Counting the bound states of a well between two plateaus

(a) A particle on the line has H = −d²/dx² + V with V = −tanh³x + 4 tanh²x (ħ²/2m = 1). How many levels E₀ < E₁ < … lie below the continuum? Also enclose the highest of them.
(b) As in (a), with V = −2 tanh³x + 4 tanh²x.

Bounds are rounded outwards (lower ones down, upper ones up). Gaps and percentages come from the rounded numbers as printed.

(a) Put t = tanh x ∈ (−1, 1), so that t′ = 1 − t² and V = 4t² − t³, which tends to 5 on the left and 3 on the right. The continuum starts at 3, which is also the min–max value of any level that doesn't exist.

The Rosen–Morse potential V₀ = 15t²/4 − t/2 has levels eₙ = 15/4 − (3/2 − n)² − (1/16)/(3/2 − n)² while 3/2 − n > 1/2, and a continuum from 13/4. Since
  V − V₀ + 1/4 = −t³ + t²/4 + t/2 + 1/4 = (1 − t)[(t + 3/8)² + 7/64] ≥ 0
min–max gives E₁ ≥ 13/4 − 1/4 = 3. So there is at most one level.

Take ψ = φ = e^(x/4) (sech x)^(3/2), so that ψ′/φ = 1/4 − 3t/2. Averaging over the normalized φ², (n + 3)⟨tⁿ⁺¹⟩ = n⟨tⁿ⁻¹⟩ + (1/2)⟨tⁿ⟩, so ⟨t⟩ = 1/6, ⟨t²⟩ = 13/48 and ⟨t³⟩ = 3/32. Then
  kinetic = ⟨9t²/4 − 3t/4 + 1/16⟩ = 39/64 − 1/8 + 1/16 = 35/64
  potential = ⟨−t³ + 4t²⟩ = −3/32 + 13/12 = 95/96
and E₀ ≤ 35/64 + 95/96 = 295/192 < 1.537. That is below 3, so the count is exactly one.

For real W(x), integrating ‖ψ′ + Wψ‖² by parts gives H = A†A + U, with A = d/dx + W and U = V + W′ − W². As A†A ≥ 0, E₀ ≥ inf U, and a number lies under U if the difference can be written with no negative term. With W = at, U = −t³ + (−a² − a + 4)t² + a, and inf U is largest near a = 1.30. For W = 13t/10,
  W′ = 13/10 − 13t²/10 and W² = 169t²/100
  U = −t³ + 101t²/100 + 13/10
  U − 13/10 = 101t²/100 − t³ = t²(101/100 − t) ≥ 0
so E₀ ≥ 13/10 = 1.3.

So 1.300 ≤ E₀ ≤ 1.537, a gap of 16% of its binding energy (1.47). Numerically (uncertified) E₀ ≈ 1.5283. On the same scale the lower bound misses it by 16%, and the upper by 0.59%.

(b) Put t = tanh x ∈ (−1, 1), so that t′ = 1 − t² and V = 4t² − 2t³, which tends to 6 on the left and 2 on the right. The continuum starts at 2, which is also the min–max value of any level that doesn't exist.

The Rosen–Morse potential V₀ = 2t² has levels eₙ = 2 − (1 − n)² while 1 − n > 0, and a continuum from 2. Since
  V − V₀ = 2t² − 2t³ = 2t²(1 − t) ≥ 0
min–max gives E₁ ≥ 2. So there is at most one level.

Take ψ = φ = e^(x/3) (sech x)^(4/3), so that ψ′/φ = 1/3 − 4t/3. Averaging over the normalized φ², (n + 8/3)⟨tⁿ⁺¹⟩ = n⟨tⁿ⁻¹⟩ + (2/3)⟨tⁿ⟩, so ⟨t⟩ = 1/4, ⟨t²⟩ = 7/22 and ⟨t³⟩ = 47/308. Then
  kinetic = ⟨16t²/9 − 8t/9 + 1/9⟩ = 56/99 − 2/9 + 1/9 = 5/11
  potential = ⟨−2t³ + 4t²⟩ = −47/154 + 14/11 = 149/154
and E₀ ≤ 5/11 + 149/154 = 219/154 < 1.423. That is below 2, so the count is exactly one.

With W = bt³ + at, U = −b²t⁶ − (2ab + 3b)t⁴ − 2t³ + (−a² − a + 3b + 4)t² + a, and inf U is largest near a = 1.15 and b = −0.259. For W = 9t/8 − t³/4,
  W′ = 3t⁴/4 − 15t²/8 + 9/8 and W² = t⁶/16 − 9t⁴/16 + 81t²/64
  U = −t⁶/16 + 21t⁴/16 − 2t³ + 55t²/64 + 9/8
  U − 9/8 = −t⁶/16 + 21t⁴/16 − 2t³ + 55t²/64 = (64/55)t²(t − 55/64)² + (1/16)t⁴(t + 1)(1 − t) + 19t⁴/220 ≥ 0
so E₀ ≥ 9/8 = 1.125.

So 1.125 ≤ E₀ ≤ 1.423, a gap of 50% of its binding energy (0.591). Numerically (uncertified) E₀ ≈ 1.4091. On the same scale the lower bound misses it by 48%, and the upper by 2.4%.